Frustrating spins 1/2 on an offset stack of two triangles

All 6 sites have spin s = 1/2. H = Σ J Sᵢ·Sⱼ over 9 bonds:
J = 2 on 2–4, 3–5
J = 1 on 1–2, 2–3, 4–5, 5–6
J = x on 1–3, 3–4, 4–6
As x rises from 0, bound the first point x* at which the ground state's total spin changes.

Bounds are rounded outwards (lower ones down, upper ones up), and the intercepts and slopes of the states' lines are rounded up. Percentages come from the printed bounds.

Write H = A + xB. For x ≤ 0, Lieb–Mattis applies to the sublattices {1,3,4,6} and {2,5}, of spins 4×1/2 = 2 and 2×1/2 = 1, so S = 1. Let E be the lowest energy with S = 1, and F that of the other 3 sectors. Certified diagonalization (<0.1 s) gives, at x = 0:
S | multiplets | energy ≥ | slope ⟨B⟩ ≤
0 | 5 | −3.343 | −0.077
1 | 9 | −3.491 | 0.487
2 | 5 | −1.323 | 0.628
3 | 1 | 1.999 | 0.751

Split B into solvable pieces, with S(…) summing spins:
  0.5 S₃·S(1,4) ≥ −0.5×(1/2)×(1 + 1) = −0.5; likewise S₄·S(3,6)
  0.5 S₁·S₃ ≥ −0.5×(1/2)×(1/2 + 1) = −0.375; likewise S₄·S₆
Pairs in several pieces get their full J: 2×0.5 = 1 on 1–3, 3–4 (and pairs equivalent by symmetry). So B ≥ −2×0.5 − 2×0.375 = −1.75. By Weyl, F ≥ −3.343 − 1.75x while E's state at x = 0 gives E ≤ −3.49 + 0.487x, so x* ≥ 0.147/2.237 ≥ 0.0657.

E and F are concave, so they lie above their chords and below their states' lines ⟨A⟩ + x⟨B⟩. The spin holds while one of E's lines is under F's chords, and has changed once one of F's lines is under E's chords. A coarse scan first finds the spin changed at x = 0.5, so start there.
x = 0.5: E ≥ −3.295 with line −3.429 + 0.27x, and F ≥ −3.468 (S = 0) with line −3.25 − 0.433x.
  −3.49 + 0.487x minus F's chord is −0.147 at 0 and 0.2215 at 0.5, so x* ≥ 0.5×0.147/0.3685 ≥ 0.199.
  −3.25 − 0.433x minus E's chord is 0.241 at 0 and −0.1715 at 0.5, so x* ≤ 0.5×0.241/0.4125 ≤ 0.293.
x = 0.25: E ≥ −3.379 with line −3.478 + 0.4x, and F ≥ −3.383 (S = 0) with line −3.321 − 0.246x.
  −3.478 + 0.4x minus F's chord is −0.135 at 0 and 0.005 at 0.25, so x* ≥ 0.25×0.135/0.14 ≥ 0.2410.
  −3.321 − 0.246x minus E's chord is 0.17 at 0 and −0.0035 at 0.25, so x* ≤ 0.25×0.17/0.1735 ≤ 0.2450.
x = 0.243: E ≥ −3.3818 with line −3.4796 + 0.4027x, and F ≥ −3.3812 (S = 0) with line −3.3225 − 0.2414x.
  [0, 0.243] is safe: at worst, at 0.243, −3.3817 < −3.3812.
  −3.4796 + 0.4027x minus F's chord is −0.0005439 at 0.243 and 0.004075 at 0.25, so x* ≥ 0.243 + 0.007×0.0005439/0.0046189 ≥ 0.2438.
  −3.3225 − 0.2414x minus E's chord is 0.0006398 at 0.243 and −0.00385 at 0.25, so x* ≤ 0.243 + 0.007×0.0006398/0.0044898 ≤ 0.2440.

So 0.2438 ≤ x* ≤ 0.2440. The width is 0.082% of the lower end, and Weyl's bound reached 27% of that end. To first order in x, S = 0 would cross at (−3.343 + 3.491)/(0.487 + 0.077) ≈ 0.262. Classical spins start to cant near 0.431. Further diagonalization finds a ground state with S = 0 at x = 0.245, 0.5, 1, 1.5, 2, 3, 5 and 10.